The hyperfine ground state of an organic triplet with 15 nuclei

A spin 1, S₁, has H = Σ A S₁·I (model values, MHz) with 2 × ¹⁴N (I = 1, A = 12), 4 × ¹³C (I = 1/2, A = 4), 1 × ¹⁴N (I = 1, A = −6), 4 × ¹H (I = 1/2, A = −15), 2 × ¹H (I = 1/2, A = −20) and 2 × ¹³C (I = 1/2, A = −50). Bound the lowest energy E₀.

Bounds are rounded outwards (lower ones down, upper ones up), term by term in the sums for δ. Errors come from the printed bounds.

E₀ is at least the sum of the minima of H's parts, and for spins a ≤ b a dot product lies between −a(b+1) and ab. Nucleus by nucleus, E₀ ≥ −2×12×1×(1 + 1) − 4×4×(1/2)×(1 + 1) − 6×1×1 − 4×15×1×(1/2) − 2×20×1×(1/2) − 2×50×1×(1/2) = −170.

Call the groups' total spins S₂ to S₇. A star of bonds has no sign problem, so by Perron–Frobenius the ground state has each at its largest size, K = 2×1 = 2 for S₂, 4×1/2 = 2 for S₃, 1 for S₄, 4×1/2 = 2 for S₅, 2×1/2 = 1 for S₆ and 2×1/2 = 1 for S₇. Lieb–Mattis gives its total spin, S = |2 + 2 − 1 − 2 − 1 − 1 − 1| = 2. The collinear state gives E₀ ≤ −1×(12×2 + 4×2 + 6×1 + 15×2 + 20×1 + 50×1) = −138, and group by group E₀ ≥ −12×1×(2 + 1) − 4×1×(2 + 1) − 6×1×1 − 15×1×2 − 20×1×1 − 50×1×1 = −154.

Slice the couplings into nested layers, each with one coupling to a sum of spins S(…):
  8 S₁·S₂ ≥ −8×1×(2 + 1) = −24
  4 S₁·S(2,3) ≥ −4×1×(4 + 1) = −20
  −6 S₁·S₄ ≥ −6×1×1 = −6
  −15 S₁·S₅ ≥ −15×1×2 = −30
  −20 S₁·S₆ ≥ −20×1×1 = −20
  −50 S₁·S₇ ≥ −50×1×1 = −50
So E₀ ≥ −150.

The negative couplings give at least −106, and the positive ones can be treated better. Split S₁ into 2 spins 1/2, and minimize each alone. For spin 1/2 and A > 0 the ground state has every group up and the central spin down, mixed with single flip-flops. Its energy is −ΣAK/2 − δ, where the secular equation reads δ = Σ A²K/(2ΣAK + 2δ − A). Here 2ΣAK = 64 and A²K = 12²×2 = 288, 4²×2 = 32. The right side falls with δ, so upper and lower bounds alternate, starting from half the largest A:
  δ ≤ 6 gives δ ≥ 288/64 + 32/72 ≥ 4.5 + 0.444 = 4.944
  δ ≥ 4.944 gives δ ≤ 288/61.888 + 32/69.888 ≤ 4.654 + 0.458 = 5.112
  δ ≤ 5.112 gives δ ≥ 288/62.224 + 32/70.224 ≥ 4.6284 + 0.4556 = 5.084
  δ ≥ 5.084 gives δ ≤ 288/62.168 + 32/70.168 ≤ 4.6327 + 0.4561 = 5.0888
So E₀ ≥ −106 − 2×(64/4 + 5.0888) = −148.1776.

From above, couple spins of sizes a and b to c (a ⊗ b → c), step by step. In a coupled state Sᵢ acts as gᵢS(X) (projection theorem), with g = 1 at first. Joining X to Y adds the energy G times the product S(X)·S(Y), where G = Σ A gᵢgⱼ over the bonds between them:
  Align S(1,4,5,6,7) to 6: g = 1/6 for spin 1 and 1/3 for spin 2, inner bonds −6×1 − 15×2 − 20×1 − 50×1 = −106.
  Align S(2,3) to 4: g = 1/2.
  S(1,4,5,6,7) with S(2,3), 6 ⊗ 4 → 2: product (6 − 42 − 20)/2 = −28, G = 12×(1/6)×(1/2) + 4×(1/6)×(1/2) = 4/3, energy −112/3.
So E₀ ≤ −106 − 112/3 = −430/3, with S = 2.

Diagonalizing 1083 states certifies −144.524 ≤ E₀ ≤ −144.523 MHz. Measured from the upper end, and relative to the 6.523 that it gains below the collinear state, the errors are 391% for nuclei, 145% for groups, 84% for layers, 56% for δ and 18% for the coupled state. At total Sᶻ = 2, ⟨Sᶻ⟩ ≈ 0.709 for S₁, −1.303 for S₂, −1.326 for S₃, 0.849 for S₄, 1.567 for S₅, 0.768 for S₆ and 0.736 for S₇.